Li₂He⁶⁺ as an unsymmetric line: a lower bound from the local energy of a Jastrow function, built term by term from a shortlist

Two electrons move around these fixed nuclei, with positions (x, y, z) in bohr:
  1: charge 2 at (0, 0, 0.21)
  2: charge 3 at (0, 0, 1.41)
  3: charge 3 at (0, 0, −1.47)
E is the ground-state energy. In atomic units, without the constant repulsion between the nuclei, H = −∇²/2 + V, where ∇ acts on the coordinates of both electrons, u is the distance between them, and V is 1/u plus the sum over electrons and nuclei of −(charge)/(distance). Write Δ for ∇².
A variational calculation with many Gaussians gives −13.784, a little above E (computed). The task is to prove a lower bound without a basis set.

Terms that are alike share a coefficient, and are written as sums:
  Σ is over all the nuclei
  Σ_A is over nucleus 1
  Σ_B is over nucleus 2
  Σ_C is over nucleus 3
  Σ_K is over the pair (1, 2), 1.2 apart
  Σ_M is over the pair (2, 3), 2.9 apart
Inside a sum, a is an electron's distance from the first nucleus and b from the second. So |∇a| = 1 and Δa = 2/a, and c = ∇a·∇b is the cosine of the angle between the directions to the two nuclei. Also r² = x² + y² + z². A term for one electron stands for its sum over both.
Terms for both electrons depend on u and, inside a sum, on the electrons' distances a₁ and a₂ from the nucleus, on Hylleraas's coordinates s = a₁ + a₂ and t = a₁ − a₂, and on the scalar product h of their positions measured from it. In those terms p = a₁a₂, and c is instead h/p, the cosine of the angle between the electrons. Then
  |∇s|² = 2, |∇t|² = 2, |∇u|² = 2, |∇h|² = (s² + t²)/2, ∇s·∇t = 0, ∇s·∇u = s(1 − c)/u, ∇s·∇h = sc, ∇t·∇u = t(1 + c)/u, ∇t·∇h = −tc, ∇u·∇h = −u, Δs = 2s/p, Δt = −2t/p, Δu = 4/u, Δh = 0.

The local energy of φ = exp(−S) is
  W = Hφ/φ = V + ΔS/2 − |∇S|²/2.
For any state ψ, integration by parts gives ⟨ψ|H − W|ψ⟩ = ∫|∇ψ − ψ∇φ/φ|²/2 ≥ 0, so E ≥ inf W (Barta's inequality). Here S must be finite inside the region. It may have cusps, but no kink across a surface, which would add a delta function to W. W is concave in the coefficients of S, so optimizing them is a convex problem with one constraint for each configuration, and only a few constraints are active. Adding a multiple of f to S changes W at the rate Δf/2 − ∇S·∇f. It can raise the best bound by at most its coefficient times the sum of these rates, weighted by the active constraints' Lagrange multipliers. Limits are for ε → 0⁺. Where W diverges, the constraint is that its leading coefficient is not negative, and the rates are those of that coefficient. The rates use the printed coefficients. Multipliers and optimized values are only computed. The multipliers add up to 1, apart from those where W diverges, and negligible ones are left out. “Proved” means that W ≥ the bound was verified for all configurations by interval arithmetic on boxes, with 1/r as a coordinate far away, and with each pole bounded through its coefficient. In six dimensions that is costly, so only the last S is proved. To keep it affordable, the optimization holds the coefficient of each pole at a nucleus above 0.036, and that of 1/u above 0.15. The proved bound is rounded down, and the gaps and the final percentage come from the printed energies.

Start with S = α Σ_A(a) + β Σ_B(a) + γ Σ_C(a), a product of orbitals on all the nuclei. W's poles at the nuclei must not be negative, so α ≥ 2, β ≥ 3 and γ ≥ 3. But far away all the ∇a are parallel, so |∇S|² tends to at least 128, and the best bound is only −64. S needs each cusp only near its own nucleus.

The first new term comes from a scan of logarithms and reciprocals of sums over the nuclei, with constants sized from the charges and the variational calculation. Every candidate in turn is added, with all the coefficients roughly optimized, and one is picked by how much of the gap to the computed E it closes, with a penalty for its length. The other candidates shown are sampled afterwards, favouring those that gain, but leaving out any that beat it or nearly tie.

Round 1. About 170 candidates are tried for a term δf, including these:
  f = ln(0.5 Σ_A(exp(−1.5a)) + Σ_B(exp(−1.5a)) + Σ_C(exp(−1.5a))).
  f = ln(Σ_A(exp(−4a)) + Σ_B(exp(−4a)) + 0.5 Σ_C(exp(−4a))).
  f = ln(0.5 Σ_A(exp(−4a)) + Σ_B(exp(−4a)) + Σ_C(exp(−4a))).
With all the coefficients optimized again:
  f | best δ | bound
  ln(0.5 Σ_A(exp(−1.5a)) + Σ_B(exp(−1.5a)) + Σ_C(exp(−1.5a))) | −2.1 | −14.4
  ln(Σ_A(exp(−4a)) + Σ_B(exp(−4a)) + 0.5 Σ_C(exp(−4a))) | −0.57 | −16.9
  ln(0.5 Σ_A(exp(−4a)) + Σ_B(exp(−4a)) + Σ_C(exp(−4a))) | −0.58 | −17.0
Keep ln(0.5 Σ_A(exp(−1.5a)) + Σ_B(exp(−1.5a)) + Σ_C(exp(−1.5a))), so that S = α Σ_A(a) + β Σ_B(a) + γ Σ_C(a) + δ ln(0.5 Σ_A(exp(−1.5a)) + Σ_B(exp(−1.5a)) + Σ_C(exp(−1.5a))).
Refined further, the optimum has δ ≈ −2.13, γ ≈ 0.063, β ≈ 0.134 and α ≈ −0.0972, and before rounding gives inf W ≈ −14.38 (computed), which leaves a gap of 0.60 to the computed E.
At the optimum, the active constraints are:
  (1) electron 1 at (−0.224, 0.005, 1.31), 0.25 from nucleus 2; electron 2 at (0.45, 0, −1.603), 0.47 from nucleus 3; u ≈ 3.0: multiplier 0.93
  (2) electron 1 at (0.23, 0, 0.15), 0.24 from nucleus 1; electron 2 at (−0.28, 0, 1.41), 0.28 from nucleus 2; u ≈ 1.4: multiplier 0.07

Later terms often gain nothing until others are there, so a larger search, which is not shown, first makes a shortlist. From about 330 simple terms, sized in the same way, it adds many to S, picking each to reduce the mean square of W's shortfall below a goal near the computed E. It then drops the least useful of them until 10 are left, and repeats the adding and dropping twice more.
The later rounds go back to the S of round 1, and only decide in what order to add these terms, and when to stop. Each optimizes roughly with every unused one, then fully with the three that look best, and keeps the best of those. Their pairs are tried too, and the best pair is kept instead if it does clearly better and none of the three gains much alone. Only then are the pairs shown, without near-ties. A few other terms are drawn at random for comparison. They are never kept, and are left out if they nearly tie with the best of the three, or beat it.

Round 2. The shortlist has 10 candidates for a term ηf, and these look best:
  f = ln(0.2 Σ_A(exp(−3a)) + Σ_B(exp(−3a)) + Σ_C(exp(−3a))).
  f = ln(Σ_A(exp(−1.5a)) + 0.2 Σ_B(exp(−1.5a)) + Σ_C(exp(−1.5a))).
  f = ln(Σ_A(exp(−4a)) + Σ_B(exp(−4a)) + 0.7 Σ_C(exp(−4a))).
Others, for comparison:
  f = Σ(h/(0.3 + s)³), Δf = Σ(−6hs/(p(0.3 + s)⁴) − 6sc/(0.3 + s)⁴ + 24h/(0.3 + s)⁵).
  f = Σ_A(1/(0.05 + a²)), Δf = Σ_A(8a²/(0.05 + a²)³ − 6/(0.05 + a²)²).
With all the coefficients optimized again:
  f | rates at (1), (2) | weighted sum | best η | bound
  ln(0.2 Σ_A(exp(−3a)) + Σ_B(exp(−3a)) + Σ_C(exp(−3a))) | −0.63, −5.0 | −0.94 | −0.21 | −14.30
  ln(Σ_A(exp(−1.5a)) + 0.2 Σ_B(exp(−1.5a)) + Σ_C(exp(−1.5a))) | 0.57, −2.3 | 0.37 | 0.26 | −14.32
  ln(Σ_A(exp(−4a)) + Σ_B(exp(−4a)) + 0.7 Σ_C(exp(−4a))) | −0.46, −9.8 | −1.1 | −0.092 | −14.32
  Σ(h/(0.3 + s)³) | 0.15, 0.91 | 0.20 | no gain (meaning under about 1% of what is left to gain)
  Σ_A(1/(0.05 + a²)) | 0.80, 14 | 1.7 | no gain
Keep ln(0.2 Σ_A(exp(−3a)) + Σ_B(exp(−3a)) + Σ_C(exp(−3a))), so that S = α Σ_A(a) + β Σ_B(a) + γ Σ_C(a) + δ ln(0.5 Σ_A(exp(−1.5a)) + Σ_B(exp(−1.5a)) + Σ_C(exp(−1.5a))) + η ln(0.2 Σ_A(exp(−3a)) + Σ_B(exp(−3a)) + Σ_C(exp(−3a))).
Refined further, the optimum has η ≈ −0.2, δ ≈ −1.65, γ ≈ 0.107, β ≈ 0.184 and α ≈ −0.0967, and before rounding gives inf W ≈ −14.3 (computed), which leaves a gap of 0.52.
At the optimum, the active constraints are:
  (1) electron 1 at (−0.306, 0.003, 1.439), 0.31 from nucleus 2; electron 2 at (0.387, 0, 0.273), 0.39 from nucleus 1; u ≈ 1.4: multiplier 0.965
  (2) electron 1 at (0.24, 0, 1.27), 0.28 from nucleus 2; electron 2 at (−0.01, 0, −1.75), 0.28 from nucleus 3; u ≈ 3.0: multiplier 0.03
  (3) electron 1 at (−0.01, 0, −1.74), 0.27 from nucleus 3; electron 2 at (0.24, 0, 1.26), 0.28 from nucleus 2; u ≈ 3.0: multiplier 0.005
  (4) electron 1 at (ε, 0, 1.41), on nucleus 2; electron 2 at (0.52, 0, 0.34), 0.54 from nucleus 1; u ≈ 1.2: εW → β − 1.37δ − 2.98η − 3 (to three digits), multiplier 0.056

Round 3. The shortlist has nine candidates for a term ζf, and these look best:
  f = u/(1 + u), Δf = 4/(u(1 + u)) − 8/(1 + u)² + 4u/(1 + u)³.
  f = ln(Σ_A(exp(−4a)) + Σ_B(exp(−4a)) + 0.7 Σ_C(exp(−4a))).
  f = u/(0.5 + u), Δf = 4/(u(0.5 + u)) − 8/(0.5 + u)² + 4u/(0.5 + u)³.
Others, for comparison:
  f = ln(Σ_A(exp(−6a)) + 0.03 Σ_B(exp(−6a)) + Σ_C(exp(−6a))).
  f = Σ_K(1/(0.5 + ab)), Δf = Σ_K(−2a/(b(0.5 + ab)²) − 2b/(a(0.5 + ab)²) − 2c/(0.5 + ab)² + 2a²/(0.5 + ab)³ + 2b²/(0.5 + ab)³ + 4abc/(0.5 + ab)³).
With all the coefficients optimized again:
  f | rates at (1), (2), (3), (4) | weighted sum | best ζ | bound
  u/(1 + u) | −0.50, −0.14, −0.14, 0 | −0.49 | −0.25 | −14.19
  ln(Σ_A(exp(−4a)) + Σ_B(exp(−4a)) + 0.7 Σ_C(exp(−4a))) | −2.1, −3.9, −4.2, −4.0 | −2.4 | −0.042 | −14.22
  u/(0.5 + u) | −0.44, −0.093, −0.091, 0 | −0.43 | −0.21 | −14.21
  ln(Σ_A(exp(−6a)) + 0.03 Σ_B(exp(−6a)) + Σ_C(exp(−6a))) | −2.0, 0.075, −0.087, −5.9 | −2.3 | −0.0095 | −14.28
  Σ_K(1/(0.5 + ab)) | 3.3, 0.90, 0.91, −4.8 | 2.9 | 0.0063 | −14.29
Keep u/(1 + u), so that S = α Σ_A(a) + β Σ_B(a) + γ Σ_C(a) + δ ln(0.5 Σ_A(exp(−1.5a)) + Σ_B(exp(−1.5a)) + Σ_C(exp(−1.5a))) + η ln(0.2 Σ_A(exp(−3a)) + Σ_B(exp(−3a)) + Σ_C(exp(−3a))) + ζu/(1 + u).
Refined further, the optimum has ζ ≈ −0.256, η ≈ −0.256, δ ≈ −1.55, γ ≈ 0.131, β ≈ 0.169 and α ≈ −0.0869, and before rounding gives inf W ≈ −14.19 (computed), which leaves a gap of 0.41.
At the optimum, the active constraints are:
  (1) electron 1 at (0.26, 0, 1.41), 0.26 from nucleus 2; electron 2 at (0.39, 0, 0.31), 0.40 from nucleus 1; u ≈ 1.1: multiplier 0.66
  (2) electron 1 at (0.3, 0, 1.27), 0.33 from nucleus 2; electron 2 at (0.32, 0, −1.78), 0.45 from nucleus 3; u ≈ 3.1: multiplier 0.24
  (3) electron 1 at (−0.37, 0, 1.49), 0.38 from nucleus 2; electron 2 at (0.4, 0, 0.34), 0.42 from nucleus 1; u ≈ 1.4: multiplier 0.1

Round 4. The shortlist has eight candidates for a term κf, and these look best:
  f = Σ_B(1/(0.5 + a²)), Δf = Σ_B(8a²/(0.5 + a²)³ − 6/(0.5 + a²)²).
  f = Σ_B(ln(0.5 + a²)), Δf = Σ_B(6/(0.5 + a²) − 4a²/(0.5 + a²)²).
  f = ln(Σ_A(exp(−4a)) + Σ_B(exp(−4a)) + 0.7 Σ_C(exp(−4a))).
Others, for comparison:
  f = Σ(t⁴/(0.3 + s)⁴), Δf = Σ(24t²/(0.3 + s)⁴ − 8t⁴/(p(0.3 + s)⁴) − 8st⁴/(p(0.3 + s)⁵) + 40t⁴/(0.3 + s)⁶).
  f = ln(5 Σ_A(exp(−1.5a)) + Σ_B(exp(−1.5a)) + Σ_C(exp(−1.5a))).
  f = Σ(1/((0.2 + a₁²)(0.2 + a₂²))).
With all the coefficients optimized again:
  f | rates at (1), (2), (3) | weighted sum | best κ | bound
  Σ_B(1/(0.5 + a²)) | −2.4, −1.0, 1.1 | −1.7 | −0.012 | −14.18
  Σ_B(ln(0.5 + a²)) | 1.8, −0.13, 0.062 | 1.2 | 0.026 | −14.17
  ln(Σ_A(exp(−4a)) + Σ_B(exp(−4a)) + 0.7 Σ_C(exp(−4a))) | −4.3, 3.8, 0.80 | −1.8 | −0.022 | −14.16
  Σ(t⁴/(0.3 + s)⁴) | 1.9, 1.9, 1.5 | 1.9 | 0.0078 | −14.18
  ln(5 Σ_A(exp(−1.5a)) + Σ_B(exp(−1.5a)) + Σ_C(exp(−1.5a))) | −0.62, 1.8, 0.81 | 0.10 | no gain
  Σ(1/((0.2 + a₁²)(0.2 + a₂²))) | 4.6, 2.7, 14 | 5.1 | 0.0043 | −14.18
Keep ln(Σ_A(exp(−4a)) + Σ_B(exp(−4a)) + 0.7 Σ_C(exp(−4a))), so that S = α Σ_A(a) + β Σ_B(a) + γ Σ_C(a) + δ ln(0.5 Σ_A(exp(−1.5a)) + Σ_B(exp(−1.5a)) + Σ_C(exp(−1.5a))) + η ln(0.2 Σ_A(exp(−3a)) + Σ_B(exp(−3a)) + Σ_C(exp(−3a))) + ζu/(1 + u) + κ ln(Σ_A(exp(−4a)) + Σ_B(exp(−4a)) + 0.7 Σ_C(exp(−4a))).
Refined further, the optimum has κ ≈ −0.0222, ζ ≈ −0.286, η ≈ −0.272, δ ≈ −1.45, γ ≈ 0.137, β ≈ 0.157 and α ≈ −0.0715, and before rounding gives inf W ≈ −14.16 (computed), which leaves a gap of 0.38.
At the optimum, the active constraints are:
  (1) electron 1 at (0.29, 0, 1.22), 0.35 from nucleus 2; electron 2 at (0.51, 0, −1.59), 0.52 from nucleus 3; u ≈ 2.8: multiplier 0.56
  (2) electron 1 at (0.23, 0, 1.43), 0.23 from nucleus 2; electron 2 at (0.45, 0, 0.32), 0.46 from nucleus 1; u ≈ 1.1: multiplier 0.23
  (3) electron 1 at (0.16, 0, −1.88), 0.44 from nucleus 3; electron 2 at (0.18, 0, 0.79), 0.61 from nucleus 1; u ≈ 2.7: multiplier 0.15
  (4) electron 1 at (0.44, 0, −1.7), 0.50 from nucleus 3; electron 2 at (0.2, 0, 0.81), 0.63 from nuclei 1 and 2; u ≈ 2.5: multiplier 0.06
  (5) electron 1 at (ε, 0, 1.41), on nucleus 2; electron 2 at (0.57, 0, 0.16), 0.57 from nucleus 1; u ≈ 1.4: εW → β − 1.37δ − 2.98η − 3.97κ − 3 (to three digits), multiplier 0.71

Round 5. The shortlist has seven candidates for a term νf, and these look best:
  f = Σ(h/(1 + s)³), Δf = Σ(−6hs/(p(1 + s)⁴) − 6sc/(1 + s)⁴ + 24h/(1 + s)⁵).
  f = Σ_C(√(0.5 + a²)), Δf = Σ_C(3/√(0.5 + a²) − a²/((0.5 + a²)√(0.5 + a²))).
  f = Σ_M(a/(0.3 + b)), Δf = Σ_M(2/(a(0.3 + b)) − 2a/(b(0.3 + b)²) − 2c/(0.3 + b)² + 2a/(0.3 + b)³).
Others, for comparison:
  f = Σ_A(ln(0.05 + a²)), Δf = Σ_A(6/(0.05 + a²) − 4a²/(0.05 + a²)²).
  f = Σ_K(ln(a + b)), Δf = Σ_K(2/(a(a + b)) + 2/(b(a + b)) − 2(1 + c)/(a + b)²).
  f = ln(Σ_A(exp(−1.5a)) + 0.1 Σ_B(exp(−1.5a)) + Σ_C(exp(−1.5a))).
One term drawn for comparison is left out, because its weighted sum of rates is unreliable.
With all the coefficients optimized again:
  f | rates at (1), (2), (3), (4), (5) | weighted sum | best ν | bound
  Σ(h/(1 + s)³) | −0.11, −0.24, 0.12, −0.0056, 0 | −0.099 | −0.14 | −14.15
  Σ_C(√(0.5 + a²)) | 0.84, −0.13, 1.3, 1.2, 0 | 0.71 | 0.077 | −14.12
  Σ_M(a/(0.3 + b)) | 9.1, 0.54, 8.7, 9.1, 0.31 | 7.3 | 0.0020 | −14.15
  Σ_A(ln(0.05 + a²)) | 0.156, −2.89, 2.45, 2.94, 0 | −0.033 | no gain
  Σ_K(ln(a + b)) | 0.20, −0.36, 0.95, 1.1, 0.83 | 0.83 | 0.048 | −14.15
  ln(Σ_A(exp(−1.5a)) + 0.1 Σ_B(exp(−1.5a)) + Σ_C(exp(−1.5a))) | 0.79, 0.040, −1.3, −0.93, −0.54 | −0.18 | −0.15 | −14.15
Keep Σ_C(√(0.5 + a²)), so that S = α Σ_A(a) + β Σ_B(a) + γ Σ_C(a) + δ ln(0.5 Σ_A(exp(−1.5a)) + Σ_B(exp(−1.5a)) + Σ_C(exp(−1.5a))) + η ln(0.2 Σ_A(exp(−3a)) + Σ_B(exp(−3a)) + Σ_C(exp(−3a))) + ζu/(1 + u) + κ ln(Σ_A(exp(−4a)) + Σ_B(exp(−4a)) + 0.7 Σ_C(exp(−4a))) + ν Σ_C(√(0.5 + a²)).
Refined further, the optimum has ν ≈ 0.0781, κ ≈ −0.0326, ζ ≈ −0.308, η ≈ −0.232, δ ≈ −1.49, γ ≈ 0.0907, β ≈ 0.181 and α ≈ −0.098, and before rounding gives inf W ≈ −14.12 (computed), which leaves a gap of 0.34.
At the optimum, the active constraints are:
  (1) electron 1 at (0.233, 0, 1.467), 0.24 from nucleus 2; electron 2 at (0.415, 0, 0.32), 0.43 from nucleus 1; u ≈ 1.2: multiplier 0.33
  (2) electron 1 at (0.2, 0, 0.94), 0.51 from nucleus 2; electron 2 at (0.59, 0, −1.55), 0.60 from nucleus 3; u ≈ 2.5: multiplier 0.3
  (3) electron 1 at (0.3, 0, 1.26), 0.34 from nucleus 2; electron 2 at (0.6, 0, −1.52), 0.60 from nucleus 3; u ≈ 2.8: multiplier 0.28
  (4) electron 1 at (0.07, 0, 1.59), 0.19 from nucleus 2; electron 2 at (0.57, 0, −1.61), 0.59 from nucleus 3; u ≈ 3.2: multiplier 0.08
  (5) electron 1 at (0, 0, 1.59), 0.18 from nucleus 2; electron 2 at (0, 0, −1.86), 0.39 from nucleus 3; u ≈ 3.5: multiplier 0.01
  (6) electron 1 at (ε, 0, −1.47), on nucleus 3; electron 2 at (0.3, 0, 1.4), 0.30 from nucleus 2; u ≈ 2.9: εW → γ − 1.42δ − 3η − 3.99κ − 3 (to three digits), multiplier 0.55

Round 6. The shortlist has six candidates for a term τf, and these look best:
  f = ln(Σ_A(exp(−1.5a)) + 0.2 Σ_B(exp(−1.5a)) + Σ_C(exp(−1.5a))).
  f = Σ_M(a/(0.3 + b)).
  f = Σ_B(ln(0.5 + a²)).
Others, for comparison:
  f = Σ_B(h/(0.3 + s)²), Δf = Σ_B(−4hs/(p(0.3 + s)³) − 4sc/(0.3 + s)³ + 12h/(0.3 + s)⁴).
  f = Σ(u²/(0.3 + s + u)²), Δf = Σ(12/(0.3 + s + u)² − 8s(1 − c)/(0.3 + s + u)³ − 24u/(0.3 + s + u)³ − 4su²/(p(0.3 + s + u)³) + 12su(1 − c)/(0.3 + s + u)⁴ + 24u²/(0.3 + s + u)⁴).
With all the coefficients optimized again:
  f | rates at (1), (2), (3), (4), (5), (6) | weighted sum | best τ | bound
  ln(Σ_A(exp(−1.5a)) + 0.2 Σ_B(exp(−1.5a)) + Σ_C(exp(−1.5a))) | −0.0921, −0.0743, 1.71, 2.50, 1.33, −1.38 | −0.12 | −0.24 | −14.11
  Σ_M(a/(0.3 + b)) | 0.54, 8.1, 8.1, 8.6, 9.0, −32 | −12 | −0.0058 | −14.09
  Σ_B(ln(0.5 + a²)) | 2.0, −0.13, 0.68, 2.1, 1.4, 0 | 0.99 | 0.016 | −14.11
  Σ_B(h/(0.3 + s)²) | −0.28, −0.46, −0.44, 0.80, 0.91, 0 | −0.28 | −0.056 | −14.11
  Σ(u²/(0.3 + s + u)²) | 0.23, 0.25, 0.30, −0.36, −0.63, −0.074 | 0.16 | no gain
Some pairs, as τf + ξg:
  f | g | best τ, ξ | bound
  ln(Σ_A(exp(−1.5a)) + 0.2 Σ_B(exp(−1.5a)) + Σ_C(exp(−1.5a))) | Σ_B(ln(0.5 + a²)) | −0.37, 0.061 | −14.06
  Σ_M(a/(0.3 + b)) | Σ_B(ln(0.5 + a²)) | −0.0057, 0.023 | −14.08
  Σ_M(a/(0.3 + b)) | ln(Σ_A(exp(−1.5a)) + 0.2 Σ_B(exp(−1.5a)) + Σ_C(exp(−1.5a))) | −0.0052, −0.22 | −14.07
Keep ln(Σ_A(exp(−1.5a)) + 0.2 Σ_B(exp(−1.5a)) + Σ_C(exp(−1.5a))) and Σ_B(ln(0.5 + a²)), so that S = α Σ_A(a) + β Σ_B(a) + γ Σ_C(a) + δ ln(0.5 Σ_A(exp(−1.5a)) + Σ_B(exp(−1.5a)) + Σ_C(exp(−1.5a))) + η ln(0.2 Σ_A(exp(−3a)) + Σ_B(exp(−3a)) + Σ_C(exp(−3a))) + ζu/(1 + u) + κ ln(Σ_A(exp(−4a)) + Σ_B(exp(−4a)) + 0.7 Σ_C(exp(−4a))) + ν Σ_C(√(0.5 + a²)) + τ ln(Σ_A(exp(−1.5a)) + 0.2 Σ_B(exp(−1.5a)) + Σ_C(exp(−1.5a))) + ξ Σ_B(ln(0.5 + a²)).
Refined further, the optimum has ξ ≈ 0.0591, τ ≈ −0.368, ν ≈ 0.106, κ ≈ −0.0465, ζ ≈ −0.372, η ≈ −0.331, δ ≈ −0.862, γ ≈ 0.121, β ≈ 0.392 and α ≈ −0.361, and before rounding gives inf W ≈ −14.062 (computed), which leaves a gap of 0.28.
At the optimum, the active constraints with the largest multipliers, apart from those where W diverges, are:
  (1) electron 1 at (0.36, 0, 1.33), 0.37 from nucleus 2; electron 2 at (0.55, 0, −1.45), 0.55 from nucleus 3; u ≈ 2.8: multiplier 0.42
  (2) electron 1 at (0.38, 0, 1.35), 0.38 from nucleus 2; electron 2 at (0.15, 0, −1.9), 0.46 from nucleus 3; u ≈ 3.3: multiplier 0.21
  (3) electron 1 at (0.4, 0, 0.45), 0.47 from nucleus 1; electron 2 at (−0.56, 0, 1.83), 0.70 from nucleus 2; u ≈ 1.7: multiplier 0.16
  (4) electron 1 at (0.05, 0, −0.95), 0.52 from nucleus 3; electron 2 at (0.11, 0, 0.84), 0.58 from nucleus 2; u ≈ 1.8: multiplier 0.11

Round 7. The shortlist has four candidates for a term θf, and these look best:
  f = Σ(h/(1 + s)³).
  f = Σ_B(1/(0.5 + a²)).
  f = Σ_M(a/(0.3 + b)).
Others, for comparison:
  f = Σ(h²/(1 + s)⁴), Δf = Σ((s² + t²)/(1 + s)⁴ − 8h²s/(p(1 + s)⁵) − 16hsc/(1 + s)⁵ + 40h²/(1 + s)⁶).
  f = ln(Σ_A(exp(−3a)) + Σ_B(exp(−3a)) + 30 Σ_C(exp(−3a))).
With all the coefficients optimized again:
  f | best θ | bound
  Σ(h/(1 + s)³) | −0.094 | −14.058
  Σ_B(1/(0.5 + a²)) | 0.013 | −14.058
  Σ_M(a/(0.3 + b)) | −0.0035 | −14.037
  Σ(h²/(1 + s)⁴) | no gain
  ln(Σ_A(exp(−3a)) + Σ_B(exp(−3a)) + 30 Σ_C(exp(−3a))) | no gain
Keep Σ_M(a/(0.3 + b)), so that S = α Σ_A(a) + β Σ_B(a) + γ Σ_C(a) + δ ln(0.5 Σ_A(exp(−1.5a)) + Σ_B(exp(−1.5a)) + Σ_C(exp(−1.5a))) + η ln(0.2 Σ_A(exp(−3a)) + Σ_B(exp(−3a)) + Σ_C(exp(−3a))) + ζu/(1 + u) + κ ln(Σ_A(exp(−4a)) + Σ_B(exp(−4a)) + 0.7 Σ_C(exp(−4a))) + ν Σ_C(√(0.5 + a²)) + τ ln(Σ_A(exp(−1.5a)) + 0.2 Σ_B(exp(−1.5a)) + Σ_C(exp(−1.5a))) + ξ Σ_B(ln(0.5 + a²)) + θ Σ_M(a/(0.3 + b)).
Refined further, the optimum has θ ≈ −0.00362, ξ ≈ 0.0537, τ ≈ −0.314, ν ≈ 0.223, κ ≈ −0.053, ζ ≈ −0.418, η ≈ −0.293, δ ≈ −0.976, γ ≈ 0.0216, β ≈ 0.367 and α ≈ −0.33, and before rounding gives inf W ≈ −14.038 (computed), which leaves a gap of 0.25.
The search went on, but no later round gained much on its own, so the rest of the shortlist is left unused, although the whole of it had given a higher bound.

With the coefficients rounded one at a time, optimizing the rest again, and with room left for the interval arithmetic,
  S = −0.32 Σ_A(a) + 0.3562 Σ_B(a) + 0.01 Σ_C(a) − 1.03 ln(0.5 Σ_A(exp(−1.5a)) + Σ_B(exp(−1.5a)) + Σ_C(exp(−1.5a))) − 0.28 ln(0.2 Σ_A(exp(−3a)) + Σ_B(exp(−3a)) + Σ_C(exp(−3a))) − 0.4u/(1 + u) − 0.05 ln(Σ_A(exp(−4a)) + Σ_B(exp(−4a)) + 0.7 Σ_C(exp(−4a))) + 0.23 Σ_C(√(0.5 + a²)) − 0.3 ln(Σ_A(exp(−1.5a)) + 0.2 Σ_B(exp(−1.5a)) + Σ_C(exp(−1.5a))) + 0.05 Σ_B(ln(0.5 + a²)) − 0.004 Σ_M(a/(0.3 + b))
is proved to give E ≥ −14.07. Without the electrons' repulsion the energy would be −14.756 (computed), so the bound recovers about 71% of what the repulsion adds.